Density-matrix bounds for chlorine trifluoride (ClF₃) as the Cl–F1 bond stretches, (4e, 4o)

The model geometry is planar C2v, with these bond lengths in Å: Cl–F1 1.63; Cl–F2, Cl–F3 1.72. Angle: F1–Cl–F2 87°. From there Cl–F1 is set to r = 1.4, 1.63, 2, 2.4, 2.8, 3.3 and 4.1 Å, the pieces moving rigidly. At each point H is the Coulomb Hamiltonian of 4 electrons in the 4 natural orbitals of a ¹A₁ CASSCF/cc-pVDZ solution, with 20 inner orbitals (9 a₁, 1 a₂, 4 b₁, 6 b₂) kept full. This finite model is defined by its integrals in double precision, and its lower bounds say nothing about the continuum.

Orbitals at 1.63 Å (C2v labels; main atomic weights):
1 (a₁): σ(Cl–F1); F1 2p 47%, Cl 3p 38%
2 (a₁): mixed; F2/F3 2p 71%, F1 2p 17%
3 (b₂): σ*(Cl–F2, Cl–F3); Cl 3p 53%, F2/F3 2p 39%
4 (a₁): σ*(Cl–F1); Cl 3p 46%, F1 2p 34%

E(r) is H's lowest singlet eigenvalue, in millihartree (mEh) from −757.502 hartree. The correlation energy will mean its depth below the restricted Hartree–Fock solution of H that is reached from Φ, the closed-shell determinant of these orbitals with most weight in that state. How do the lower bounds hold up along this path, and do MP2 or coupled cluster fall below them?

Energy bounds are rounded outwards (lower ones down, upper ones up), and MP2, CCSD and CCSD(T) energies towards E. The bounds' gaps, and the percentages that follow, come from the printed numbers, and are rounded up where marked ≤.

⟨H⟩ is linear in the one- and two-electron density matrices (the moments), so its minimum under conditions that every state obeys is a lower bound, here certified in interval arithmetic. The minimizing moments are called the optimum. With annihilators a, occupations n = a†a and their total N, ⟨B†B⟩ ≥ 0 for any linear combination B of monomials aa (D), a†a† (Q) or a†a (G). For aaa (T1) or a†aa (T2), the three-electron terms cancel in ⟨B†B + BB†⟩ ≥ 0. The moments are spin-invariant, and obey the sum rules ⟨X(N − 4)⟩ = ⟨XS_z⟩ = 0 for X = 1 or a†a.

Full CI gives the trial state Ψ (¹A₁), which is numerically exact, so the gaps below are the lower bounds' own slack.
r | natural occupations | weight of Φ | correlation energy | E ≤
1.4 Å | 1.98 1.94 0.06 0.02 | 0.96 | 51.9 | −20.699
1.63 Å | 1.94 1.93 0.07 0.06 | 0.94 | 70.5 | −70.535
2 Å | 1.93 1.76 0.24 0.07 | 0.85 | 116 | −53.844
2.4 Å | 1.94 1.44 0.56 0.07 | 0.70 | 181 | −35.600
2.8 Å | 1.94 1.22 0.78 0.06 | 0.59 | 239 | −30.682
3.3 Å | 1.94 1.08 0.92 0.06 | 0.52 | 285 | −29.933
4.1 Å | 1.94 1.02 0.98 0.06 | 0.49 | 321 | −30.236

Lower bounds, with each gap as a share of the correlation energy:
r | DQ | DQG | DQG+T1 | DQG+T1+T2
1.4 Å | −31.40 (21%) | −20.787 (0.17%) | −20.727 (0.054%) | −20.700 (≤ 0.0020%)
1.63 Å | −88.93 (26%) | −70.798 (0.37%) | −70.631 (0.14%) | −70.536 (≤ 0.0015%)
2 Å | −70.96 (15%) | −54.402 (0.48%) | −54.077 (0.20%) | −53.845 (≤ 0.00087%)
2.4 Å | −52.37 (9.3%) | −36.154 (0.31%) | −35.865 (0.15%) | −35.601 (≤ 0.00056%)
2.8 Å | −49.32 (7.8%) | −31.135 (0.19%) | −30.848 (0.069%) | −30.683 (≤ 0.00042%)
3.3 Å | −50.3 (7.1%) | −30.294 (0.13%) | −29.984 (0.018%) | −29.934 (≤ 0.00036%)
4.1 Å | −52.2 (6.8%) | −30.539 (0.094%) | −30.238 (≤ 0.00063%) | −30.237 (≤ 0.00032%)
mean seconds | 0.01 | 0.02 | 0.02 | 0.05

Next is the DQG optimum, uncertified. An eigenvalue is the least value of a condition's mean square over B with coefficients of norm 1 (– if above −10⁻⁵).
r | DQG gap | largest difference from Ψ's occupations | T1 eigenvalue | T2 eigenvalue | gap closed by T1
1.4 Å | 0.088 | 0.0001 | −0.00011 | −0.00021 | 68%
1.63 Å | 0.263 | 0.0006 | −0.00040 | −0.00080 | 63%
2 Å | 0.558 | 0.0017 | −0.0012 | −0.0029 | 58%
2.4 Å | 0.554 | 0.0020 | −0.0019 | −0.0065 | 52%
2.8 Å | 0.453 | 0.0018 | −0.0030 | −0.0089 | 63%
3.3 Å | 0.361 | 0.0015 | −0.0037 | −0.0092 | 86%
4.1 Å | 0.303 | 0.0012 | −0.0043 | −0.0077 | 99.3%

At 1.63 Å, Ψ has the leading weights |2200⟩ 0.939, |2020⟩ 0.022, |0202⟩ 0.018 (digits are occupations of that point's natural orbitals, in order). The DQG optimum violates T2, for example on orbitals 1 [σ(Cl–F1)], 2 [mixed] and 4 [σ*(Cl–F1)]. Take B₁ = a†₁↓a₄↓a₂↑ and B₂ = a†₂↓a₄↓a₂↑ (braces are anticommutators).
rounded mean of | Ψ | DQG
{B₁†, B₁} = (1−n₁↓)n₂↑n₄↓ + n₁↓(1−n₂↑)(1−n₄↓) = n₁↓ − n₁↓n₂↑ − n₁↓n₄↓ + n₂↑n₄↓ | 0.04040 | 0.04196
{B₂†, B₂} = n₂↑(1−n₂↓)n₄↓ + (1−n₂↑)n₂↓(1−n₄↓) | 0.00880 | 0.00814
{B₁†, B₂} = −[n₂↑n₄↓ − (1−n₂↑)(1−n₄↓)]a†₂↓a₁↓ = (1 − n₂↑ − n₄↓)a†₂↓a₁↓ | 0.01878 | 0.01877
In the last column the cross term's size exceeds the Cauchy–Schwarz limit √(0.04196×0.00814) = 0.01848. For B = 2B₁ − 5B₂, ⟨B†B + BB†⟩ = 4×0.04196 + 25×0.00814 − 20×0.01877 = −0.00406, against 0.00600 in Ψ. Alone, this 2×2 block gives E ≥ −70.781, closing 6.5% of the gap.

That optimum also violates T1, for example on orbitals 1 [σ(Cl–F1)], 2 [mixed] and 4 [σ*(Cl–F1)]. Take B₁ = a₄↑a₂↓a₁↑ and B₂ = a₄↑a₁↓a₁↑.
rounded mean of | Ψ | DQG
{B₁†, B₁} = n₁↑n₂↓n₄↑ + (1−n₁↑)(1−n₂↓)(1−n₄↑) = 1 − n₁↑ − n₂↓ − n₄↑ + n₁↑n₂↓ + n₁↑n₄↑ + n₂↓n₄↑ | 0.00879 | 0.00824
{B₂†, B₂} = n₁↑n₁↓n₄↑ + (1−n₁↑)(1−n₁↓)(1−n₄↑) | 0.00257 | 0.00327
{B₁†, B₂} = [n₁↑n₄↑ − (1−n₁↑)(1−n₄↑)]a†₂↓a₁↓ = −(1 − n₁↑ − n₄↑)a†₂↓a₁↓ | −0.00471 | −0.00534
In the last column the cross term's size exceeds the Cauchy–Schwarz limit √(0.00824×0.00327) = 0.00519. For B = 2B₁ + 3B₂, ⟨B†B + BB†⟩ = 4×0.00824 + 9×0.00327 − 12×0.00534 = −0.00169, against 0.00177 in Ψ. Alone, this 2×2 block gives E ≥ −70.790, closing 3.0% of the gap.

At 2 Å, where the DQG gap is largest in mEh, Ψ has the leading weights |2200⟩ 0.849, |2020⟩ 0.117, |0202⟩ 0.029. The DQG optimum violates T1, for example on orbitals 1 [σ*(Cl–F2, Cl–F3)], 3 [σ*(Cl–F1)] and 4 [σ*(Cl–F2, Cl–F3)]. Take B₁ = a₄↑a₃↓a₃↑ and B₂ = a₄↑a₁↓a₁↑.
rounded mean of | Ψ | DQG
{B₁†, B₁} = n₃↑n₃↓n₄↑ + (1−n₃↑)(1−n₃↓)(1−n₄↑) = 1 − n₃↑ − n₃↓ − n₄↑ + n₃↑n₃↓ + n₃↑n₄↑ + n₃↓n₄↑ | 0.8528 | 0.8473
{B₂†, B₂} = n₁↑n₁↓n₄↑ + (1−n₁↑)(1−n₁↓)(1−n₄↑) | 0.0001 | 0.0000
{B₁†, B₂} = [n₄↑ + (1−n₄↑)]a†₃↑a†₃↓a₁↓a₁↑ = a†₃↑a†₃↓a₁↓a₁↑ | −0.0076 | −0.0217
In the last column B₂ has a mean square of about zero, which by Cauchy–Schwarz leaves no room for such a cross term. For B = B₁ + 24B₂, ⟨B†B + BB†⟩ = 0.8473 + 576×0.0000 − 48×0.0217 = −0.1943, against 0.5456 in Ψ. Alone, this 2×2 block gives E ≥ −54.297, closing 19% of the gap.

At 4.1 Å, Ψ has the leading weights |2200⟩ 0.492, |2020⟩ 0.476, |0202⟩ 0.016. The DQG optimum violates T1, for example on orbitals 1 [σ*(Cl–F2, Cl–F3)], 2 [σ(Cl–F1)], 3 [σ*(Cl–F1)] and 4 [σ*(Cl–F2, Cl–F3)]. Take B₁ = a₄↑a₂↓a₁↑ and B₂ = a₄↑a₃↑a₁↓.
rounded mean of | Ψ | DQG
{B₁†, B₁} = n₁↑n₂↓n₄↑ + (1−n₁↑)(1−n₂↓)(1−n₄↑) = 1 − n₁↑ − n₂↓ − n₄↑ + n₁↑n₂↓ + n₁↑n₄↑ + n₂↓n₄↑ | 0.0002 | 0.0000
{B₂†, B₂} = n₁↓n₃↑n₄↑ + (1−n₁↓)(1−n₃↑)(1−n₄↑) | 0.0002 | 0.0000
{B₁†, B₂} = [n₄↑ + (1−n₄↑)]a†₁↑a†₂↓a₃↑a₁↓ = a†₁↑a†₂↓a₃↑a₁↓ | −0.0002 | −0.0016
In the last column B₁ has a mean square of about zero, which by Cauchy–Schwarz leaves no room for such a cross term. For B = B₁ + B₂, ⟨B†B + BB†⟩ = 0.0000 + 0.0000 − 2×0.0016 = −0.0032, against 0.0000 in Ψ. Alone, this 2×2 block gives E ≥ −30.531, closing 2.6% of the gap.

MP2, CCSD (iterated from the CISD amplitudes) and CCSD(T) are floating-point values for the same H, on the restricted Hartree–Fock solution that Φ relaxes to. A value below a lower bound is marked with the first rung that shows it. Unmarked values lie above E.
r | HOMO–LUMO gap (hartree) | MP2 | CCSD | CCSD(T)
1.4 Å | 0.75 | −3.5 | −20.666 | −20.704 < DQG+T1+T2
1.63 Å | 0.74 | −44.5 | −70.433 | −70.561 < DQG+T1+T2
2 Å | 0.49 | −3.3 | −53.47 | −53.986 < DQG+T1+T2
2.4 Å | 0.36 | 45.8 | −34.92 | −36.26 < DQG
2.8 Å | 0.26 | 62.2 | −29.87 | −32.01 < DQG
3.3 Å | 0.19 | 41.9 | −29.05 | −31.77 < DQG
4.1 Å | 0.14 | −33.8 < DQG | −29.29 | −32.4 < DQG
CCSD(T) is below this H's exact energy at 1.4 Å, 1.63 Å, 2 Å, 2.4 Å, 2.8 Å, 3.3 Å and 4.1 Å, at 4.1 Å by at least −30.237 − (−32.4) = 2.163 mEh (0.67% of the correlation energy). MP2 is below this H's exact energy at 4.1 Å, by at least −30.237 − (−33.8) = 3.563 mEh (1.1% of the correlation energy).

One point's lower bound and another's upper bound enclose E(4.1 Å) − E(1.63 Å), which the trial energies put at 40.299.
conditions | at least | at most | width over that
DQG | −30.539 − (−70.535) = 39.996 | −30.236 − (−70.798) = 40.562 | 1.4%
DQG+T1 | −30.238 − (−70.535) = 40.297 | −30.236 − (−70.631) = 40.395 | 0.24%
DQG+T1+T2 | −30.237 − (−70.535) = 40.298 | −30.236 − (−70.536) = 40.3 | 0.0050%
DQG proves that 1.63 Å is the lowest of these points in this orbital space, whereas DQ cannot rule out 2 Å.